Choosing moments to bound the energy of a seven-site cluster with 14 bonds in the attractive Hubbard model

The seven sites have one orbital each, and the 14 bonds are 1–2–3–4–5–6, 1–3, 1–4, 1–6, 1–7, 2–4, 2–6, 2–7, 3–6 and 3–7. The Hamiltonian is H = −t Σ hᵢⱼ + U Σ nᵢ↑nᵢ↓, where hᵢⱼ = Σσ (c†ᵢσ cⱼσ + h.c.) hops along a bond. Here t = −1 and U = −2, so energies are in units of |t|.

E₀ is the lowest energy of this finite lattice model with four electrons. Which of nine families of constraints raise a lower bound on it most cheaply?

Bounds are rounded outwards (lower ones down, upper ones up). Unless stated otherwise, gaps and percentages come from the printed numbers.

The one-electron levels are −2.556, −1 (twice), −0.614, 0, 0.894 and 4.277, so four free electrons leave an open shell, with two in the two orbitals at −1, at a total of −7.11. With the interaction, the best determinant found gives E₀ ≤ −8.92046, and a Lanczos vector of spin 0 over 441 determinants gives E₀ ≤ −9.32830. Their difference, 0.40784, serves as the correlation energy.

A ground state makes the matrix ⟨A†B⟩ positive semidefinite for A, B in any list of operators, and has ⟨A†(Σnᵢ − 4)⟩ = 0, so the least ⟨H⟩ under these conditions is a lower bound. The first list has 1, cᵢσ, nᵢ, nᵢ↑nᵢ↓, cᵢ↑cᵢ↓, the spins Sᵢ and their adjoints. Averaging over spin rotations and the 12 permutations of the sites that preserve H leaves 62 unknown moments, and the bound is −11.11241, which up to rounding is the free value plus U for two pairs. No state has the optimal moments found. They make site 4 empty, single and double with probabilities p₀ = 0.759, p₁ = 0.000 and p₂ = 0.241, for which Cauchy–Schwarz limits √(⟨h₁₄⟩² + ⟨h₂₄⟩² + ⟨h₃₄⟩² + ⟨h₄₅⟩²) to √(8p₁)(√p₀ + √p₂) = 0.00, yet they have √(0.571² + 0.571² + 0.571² + 0.756²) = 1.24.

At site 7 the equations of motion are
  [c₇↑, H] = c₁↑ + c₂↑ + c₃↑ − 2n₇↓c₇↑,
  [n₇↓c₇↑, H] = −2n₇↓c₇↑ + (n₇↓c₁↑ − S⁻₇c₁↓ + c†₁↓c₇↑c₇↓) + (n₇↓c₂↑ − S⁻₇c₂↓ + c†₂↓c₇↑c₇↓) + (n₇↓c₃↑ − S⁻₇c₃↓ + c†₃↓c₇↑c₇↓).
They suggest some of these nine candidates, each taken together with adjoints, spin-rotated images and i ↔ j:
- Hubbard operators: nᵢ↓cᵢ↑ on the 7 sites
- bond hops: c†ᵢσ cⱼσ′ on the 14 bonds
- charge-dressed electrons: nᵢcⱼ↑ on the 14 bonds
- pair-dressed holes: c†ⱼ↓cᵢ↑cᵢ↓ on the 14 bonds
- spin-3/2 operators: S⁺ᵢcⱼ↓ on the 14 bonds
- electron triples: cᵢ↑cᵢ↓cⱼ↑ on the 14 bonds
- distant charge dressings: nᵢcₖ↑ on the 6 pairs i, k two bonds apart
- distant pair dressings: c†ₖ↓cᵢ↑cᵢ↓ on the 6 pairs i, k two bonds apart
- two-site density matrices: ρ ⪰ 0 on the 14 bonds

Each round tries every candidate left. The table gives the share of the remaining gap that it closes, and in brackets the moments that it adds. Of those that close at least 2% and a third of the round's largest share, the best per added moment is kept. A row ends when its family is kept. We stop after six rounds. Figures for sets whose bounds aren't printed use unrounded values.

candidate | round 1 | round 2 | round 3 | round 4 | round 5 | round 6
Hubbard operators | 82% (22)
bond hops | 75% (83) | 45% (76) | 11% (76) | 30% (56) | 18% (47) | 6% (37)
charge-dressed electrons | 0% (81) | 57% (87) | 14% (87)
pair-dressed holes | 0% (75) | 24% (92) | 13% (92) | 79% (122)
spin-3/2 operators | 0% (75) | 0% (67) | 0% (67) | 2% (58) | 0% (58) | 0% (58)
electron triples | 0% (80) | 0% (72) | 0% (72) | 0% (54) | 7% (11) | 13% (11)
distant charge dressings | 0% (37) | 13% (41) | 4% (41) | 27% (52) | 50% (75)
distant pair dressings | 0% (34) | 8% (44) | 4% (44) | 22% (84) | 36% (88) | 39% (65)
two-site density matrices | 30% (11) | 64% (0)

round | added | moments | largest block | seconds for the kept set | E₀ ≥ | gap/correlation energy
1 | Hubbard operators | 84 | 10 | 0.03 | −9.65225 | 79%
2 | two-site density matrices | 84 | 10 | 0.05 | −9.44349 | 28%
3 | charge-dressed electrons | 171 | 23 | 0.09 | −9.42699 | 24%
4 | pair-dressed holes | 293 | 36 | 0.2 | −9.34923 | 5.1%
5 | distant charge dressings | 368 | 40 | 0.3 | −9.33877 | 2.6%
6 | electron triples | 379 | 40 | 0.3 | −9.33743 | 2.2%

The charge-dressed electrons work together with the Hubbard operators: they raise the bound by under 0.001 in round 1, but by 0.186 in round 2. Once the Hubbard operators are in, the gain from bond hops falls from 1.330 to 0.147. Leaving one family out of the final set multiplies its gap by 23 (Hubbard operators), 1.00 (two-site density matrices), 7.1 (charge-dressed electrons), 7.9 (pair-dressed holes), 2.1 (distant charge dressings) and 1.15 (electron triples).

Here are some uncertified moments of the optima found, beside the symmetry-averaged trial state's.

moment | round 1 | round 2 | round 6 | trial state
⟨n₁⟩ | 0.829 | 0.819 | 0.848 | 0.852
⟨n₄⟩ | 0.501 | 0.495 | 0.490 | 0.489
⟨n₅⟩ | 0.275 | 0.318 | 0.263 | 0.257
⟨n₇⟩ | 0.235 | 0.236 | 0.213 | 0.208
⟨n₁↑n₁↓⟩ | 0.351 | 0.322 | 0.322 | 0.322
⟨n₄↑n₄↓⟩ | 0.112 | 0.103 | 0.097 | 0.095
⟨n₅↑n₅↓⟩ | 0.051 | 0.073 | 0.037 | 0.034
⟨n₇↑n₇↓⟩ | 0.040 | 0.040 | 0.028 | 0.026
⟨h₁₂⟩ | −0.271 | −0.267 | −0.290 | −0.294
⟨h₁₄⟩ | −0.582 | −0.571 | −0.580 | −0.582
⟨h₁₇⟩ | −0.403 | −0.400 | −0.387 | −0.385
⟨h₄₅⟩ | −0.700 | −0.724 | −0.689 | −0.684

The mean occupations per one-electron orbital, each rounded on its own, are:

level | round 1 | round 2 | round 6 | trial state
−2.556 | 1.939 | 1.929 | 1.929 | 1.931
−1.000 | 0.965 | 0.952 | 0.993 | 0.999
−0.614 | 0.079 | 0.115 | 0.037 | 0.026
0.000 | 0.046 | 0.033 | 0.025 | 0.023
0.894 | 0.005 | 0.013 | 0.012 | 0.011
4.277 | 0.003 | 0.005 | 0.010 | 0.010

With the multipliers checked in interval arithmetic, the families kept give −9.33743 ≤ E₀ ≤ −9.32830. For other values of U, here is the bracket with the first list and Hubbard operators, and the share of it that one more family closes.

U | −8 | 1 | 2 | 4 | 8 | 16
E₀ ≤ | −18.577 | −6.809 | −6.575 | −6.255 | −5.927 | −5.683
E₀ ≥ | −19.277 | −6.941 | −6.812 | −6.640 | −6.482 | −6.381
bond hops | 17% | 56% | 41% | 30% | 25% | 23%
charge-dressed electrons | 66% | 39% | 32% | 25% | 25% | 28%
pair-dressed holes | 25% | 17% | 12% | 9% | 8% | 5%
spin-3/2 operators | 0% | 0% | 0% | 0% | 0% | 0%
electron triples | 0% | 0% | 0% | 0% | 0% | 0%
distant charge dressings | 7% | 7% | 7% | 7% | 9% | 12%
distant pair dressings | 5% | 3% | 3% | 3% | 2% | 1%
two-site density matrices | 55% | 63% | 44% | 32% | 26% | 22%